The one-dimensional soft-Coulomb model of Be

Four electrons on a continuous line repel by w(r) = 1/√(r² + 0.25), in atomic units. A nucleus of charge 4 attracts each with v(x) = −4/√(x² + 0.25). E is the lowest singlet.

Bounds, including those on v, orbital energies and Onsager's cost, are rounded outwards (lower ones down, upper ones up). Gaps and the percentage recovered come from the printed numbers.

Cutting the line at ±12 with Neumann conditions can only lower E, and v ≥ −0.334 outside. With one, two, three or four electrons out there, their repulsion dropped and the rest bounded as below, the energy is at least −11.571 − 0.334 = −11.905, −10.378 − 2 × 0.334 = −11.046, −5.934 − 3 × 0.334 = −6.936 or −4 × 0.334 = −1.336. So a lower bound for |x| < 12 holds on the whole line, up to −11.905.

At the nucleus, v(0) = −8. Inside the cuts, orbitals 1 to 6 have energies of at least −5.934, −3.089, −1.862, −1.222, −0.863, −0.638. Dropping w gives E ≥ −2 × 5.934 − 2 × 3.089 = −18.046.

Onsager: w is positive definite, so the four electrons with countercharge 2.3 at 0 have energy ≥ 0, self-terms included. In place of their repulsion, v becomes −1.7/√(x² + 0.25), at a cost of ½(4 + 2.3²)w(0) ≤ 9.290. The new levels inside the cuts give E ≥ −2 × 2.215 − 2 × 0.852 − 9.290 = −15.424, recovering 43% of w's effect (about 6.09).

A preliminary trial state gives E ≤ −11.93. Bazley's inequality w ≥ P[P(w + c)⁻¹P]⁻¹P − c holds for any projection P and shift c > 0. If P keeps the orbital products with energy under the cutoff −11.93 + 6c, all others stay at or above −11.93, and a finite matrix gives the bound. Projected singly, the pairs in the orbitals (1,1,2,2), even or odd under exchange, would trade means for harmonic means:
pair | number | ⟨w⟩ | 1/⟨1/(w + 0.3)⟩ − 0.3
(1,1) even | 1 | 1.518 | 1.414
(1,2) odd | 3 | 1.123 − 0.183 ≈ 0.940 | 0.857
(1,2) even | 1 | 1.123 + 0.183 ≈ 1.306 | 1.151
(2,2) even | 1 | 1.066 | 0.858
First order is about −18.046 + 1.518 + 3 × 0.940 + 1.306 + 1.066 ≈ −11.336. The cutoff −10.13 keeps 261 singlets and gives −12.036. The best trial state's main configurations in the first eight orbitals have these uncertified weights.
orbitals | energy | in that matrix's lowest state | in the best trial state
(1,1,2,2) | −2 × 5.934 − 2 × 3.089 = −18.046 | 0.5444 | 0.5242
(1,1,2,4) | −2 × 5.934 − 3.089 − 1.222 = −16.179 | 0.3659 | 0.3780
(1,1,3,3) | −2 × 5.934 − 2 × 1.862 = −15.592 | 0.0500 | 0.0512
(1,1,4,4) | −2 × 5.934 − 2 × 1.222 = −14.312 | 0.0198 | 0.0232
(1,2,2,3) | −5.934 − 2 × 3.089 − 1.862 = −13.974 | 0.0065 | 0.0074
(1,1,3,5) | −2 × 5.934 − 1.862 − 0.863 = −14.593 | 0.0040 | 0.0045
(1,1,2,6) | −2 × 5.934 − 3.089 − 0.638 = −15.595 | 0.0041 | 0.0038
all others | – | 0.0053 | 0.0077

Rayleigh–Ritz with walls at ±12 gives upper bounds, and gaps are relative to w's effect, 6.09.
c | cutoff | Neumann states | lower | upper | gap | time
0.3 | −10.13 | 261 | −12.036 | −11.952 | 1.4% | 0.19 s
0.7 | −7.73 | 806 | −11.995 | −11.958 | 0.61% | 0.56 s
With fewer states, Neumann cuts at ±2 give −12.191 inside but only −14.266 outside, and walls there give −11.157. Neumann cuts at ±6 give −11.999 inside but only −12.228 outside, and walls there give −11.955. Altogether −11.995 ≤ E ≤ −11.958.

Heavier nuclei give:
nuclear charge | E
5 | [−17.105, −17.056]
6 | [−22.552, −22.516]
8 | [−34.105, −34.091]